Testing second-order perturbation theory for a hindered plane rotor

(a) A plane rotor has H = −d²/dθ² + V with V = (1/2) cos θ + 6 cos 2θ, on 2π-periodic functions and in units of its rotational constant. E₀ is its lowest energy among states odd in θ. Let C be the energy through second order in P = V. First order is too high and the second-order term is negative, which suggests E₀ ≥ C. Prove or refute this.
(b) As in (a), with V = 4 cos θ + 6 cos 2θ.

Bounds are rounded outwards (lower ones down, upper ones up), and in the proof C is rounded towards E₀. Gaps and percentages come from the rounded numbers as printed.

(a) Writing ψ = f(θ) sin θ turns H into −∇² + V on f, where ∇²f = f″ + 2f′ cot θ, with weight sin²θ, and V gains the constant 1. With c = cos θ ∈ [−1, 1] and the constant 1 included, V = 12c² + c/2 − 5.

Without P = 12c² + c/2 − 6 the state is φ = 1, at energy 1. Averaging over the normalized measure, ⟨cⁿ⁺²⟩/⟨cⁿ⟩ = (n + 1)/(n + 4) and odd moments vanish, so ⟨c²⟩ = 1/4 and ⟨c⁴⟩ = 1/8. Then the first order is ⟨12c² + c/2 − 6⟩ = 3 − 6 = −3. The correction gφ solves −∇²g = −12c² − c/2 + 3, and matching powers gives g = −3c²/2 − c/6. The second order is
  ⟨g(P + 3)⟩ = ⟨−18c⁴ − 11c³/4 + 53c²/12 + c/2⟩ = −9/4 + 53/48 = −55/48
so C = 1 − 3 − 55/48 = −151/48 < −3.145.

For real W(θ), integrating ‖f′ + Wf‖² by parts gives H = A†A + U, with A = d/dθ + W and U = V + div W − W², where div W = W′ + 2W cot θ. As A†A ≥ 0, E₀ ≥ inf U, and a number lies under U if the difference can be written with no negative term. With W = ac sin θ, U = a²c⁴ + (−a² + 4a + 12)c² + c/2 − a − 5, and inf U is largest near a = −2.05. For W = −2c sin θ,
  div W = 2 − 8c² and W² = 4c² − 4c⁴
  U = 4c⁴ + c/2 − 3
  U + 25/8 = 4c⁴ + c/2 + 1/8 = 4(c² − 1/8)² + (c + 1/4)² ≥ 0
so E₀ ≥ −25/8 = −3.125. That exceeds C, so the claim is true here.

Upper bound. The mean energy of any trial state is at least E₀. Take f = 1 − c/2, so that f′ = (1/2) sin θ. Averaging over the normalized measure, ⟨cⁿ⁺²⟩/⟨cⁿ⟩ = (n + 1)/(n + 4) and odd moments vanish, so ⟨c²⟩ = 1/4 and ⟨c⁴⟩ = 1/8. Then
  norm = ⟨c²/4 − c + 1⟩ = 1/16 + 1 = 17/16
  kinetic = ⟨−c²/4 + 1/4⟩ = −1/16 + 1/4 = 3/16
  potential = ⟨3c⁴ − 95c³/8 + 41c²/4 + 11c/2 − 5⟩ = 3/8 + 41/16 − 5 = −33/16
and E₀ ≤ (3/16 − 33/16)/(17/16) = −30/17 < −1.764.

A more flexible state does better. Take f = 1 − 4c²/5, so that f′ = (8c/5) sin θ. With ⟨c⁶⟩ = 5/64 as well,
  norm = ⟨16c⁴/25 − 8c²/5 + 1⟩ = 2/25 − 2/5 + 1 = 17/25
  kinetic = ⟨−64c⁴/25 + 64c²/25⟩ = −8/25 + 16/25 = 8/25
  potential = ⟨192c⁶/25 + 8c⁵/25 − 112c⁴/5 − 4c³/5 + 20c² + c/2 − 5⟩ = 3/5 − 14/5 + 5 − 5 = −11/5
and E₀ ≤ (8/25 − 11/5)/(17/25) = −47/17 < −2.764.

So −3.125 ≤ E₀ ≤ −2.764, a gap of 11% of the height above the bottom of the well (3.21). Numerically (uncertified) E₀ ≈ −2.7911. On the same scale the lower bound misses it by 10%, and the upper bounds −1.764 and −2.764 by 32% and 0.84%. C ≈ −3.1458 lies below the numerical E₀ by 11% of that scale.

(b) With c = cos θ ∈ [−1, 1] and the constant 1 included, V = 12c² + 4c − 5.

Without P = 12c² + 4c − 6 the state is φ = 1, at energy 1. Averaging over the normalized measure, ⟨cⁿ⁺²⟩/⟨cⁿ⟩ = (n + 1)/(n + 4) and odd moments vanish, so ⟨c²⟩ = 1/4 and ⟨c⁴⟩ = 1/8. Then the first order is ⟨12c² + 4c − 6⟩ = 3 − 6 = −3. The correction gφ solves −∇²g = −12c² − 4c + 3, and matching powers gives g = −3c²/2 − 4c/3. The second order is
  ⟨g(P + 3)⟩ = ⟨−18c⁴ − 22c³ − 5c²/6 + 4c⟩ = −9/4 − 5/24 = −59/24
so C = 1 − 3 − 59/24 = −107/24 < −4.458.

With W = ac sin θ, U = a²c⁴ + (−a² + 4a + 12)c² + 4c − a − 5, and inf U is largest near a = −1.40. For W = −(4c/3) sin θ,
  div W = 4/3 − 16c²/3 and W² = 16c²/9 − 16c⁴/9
  U = 16c⁴/9 + 44c²/9 + 4c − 11/3
  U + 427/96 = 16c⁴/9 + 44c²/9 + 4c + 25/32 = (16/9)(c² − 1/8)² + (16/3)(c + 3/8)² + 1/288 ≥ 0
so E₀ ≥ −427/96 > −4.448. That exceeds C, so the claim is true here.

Upper bound. Take f = 1 − c, so that f′ = sin θ. Averaging over the normalized measure, ⟨cⁿ⁺²⟩/⟨cⁿ⟩ = (n + 1)/(n + 4) and odd moments vanish, so ⟨c²⟩ = 1/4 and ⟨c⁴⟩ = 1/8. Then
  norm = ⟨c² − 2c + 1⟩ = 1/4 + 1 = 5/4
  kinetic = ⟨−c² + 1⟩ = −1/4 + 1 = 3/4
  potential = ⟨12c⁴ − 20c³ − c² + 14c − 5⟩ = 3/2 − 1/4 − 5 = −15/4
and E₀ ≤ (3/4 − 15/4)/(5/4) = −12/5 = −2.4.

A more flexible state does better. Take f = 1 − c/3 − 2c²/3, so that f′ = (4c/3 + 1/3) sin θ. With ⟨c⁶⟩ = 5/64 as well,
  norm = ⟨4c⁴/9 + 4c³/9 − 11c²/9 − 2c/3 + 1⟩ = 1/18 − 11/36 + 1 = 3/4
  kinetic = ⟨−16c⁴/9 − 8c³/9 + 5c²/3 + 8c/9 + 1/9⟩ = −2/9 + 5/12 + 1/9 = 11/36
  potential = ⟨16c⁶/3 + 64c⁵/9 − 136c⁴/9 − 136c³/9 + 139c²/9 + 22c/3 − 5⟩ = 5/12 − 17/9 + 139/36 − 5 = −47/18
and E₀ ≤ (11/36 − 47/18)/(3/4) = −83/27 < −3.074.

So −4.448 ≤ E₀ ≤ −3.074, a gap of 43% of the height above the bottom of the well (3.18). Numerically (uncertified) E₀ ≈ −3.1508. On the same scale the lower bound misses it by 41%, and the upper bounds −2.400 and −3.074 by 24% and 2.4%. C ≈ −4.4583 lies below the numerical E₀ by 41% of that scale.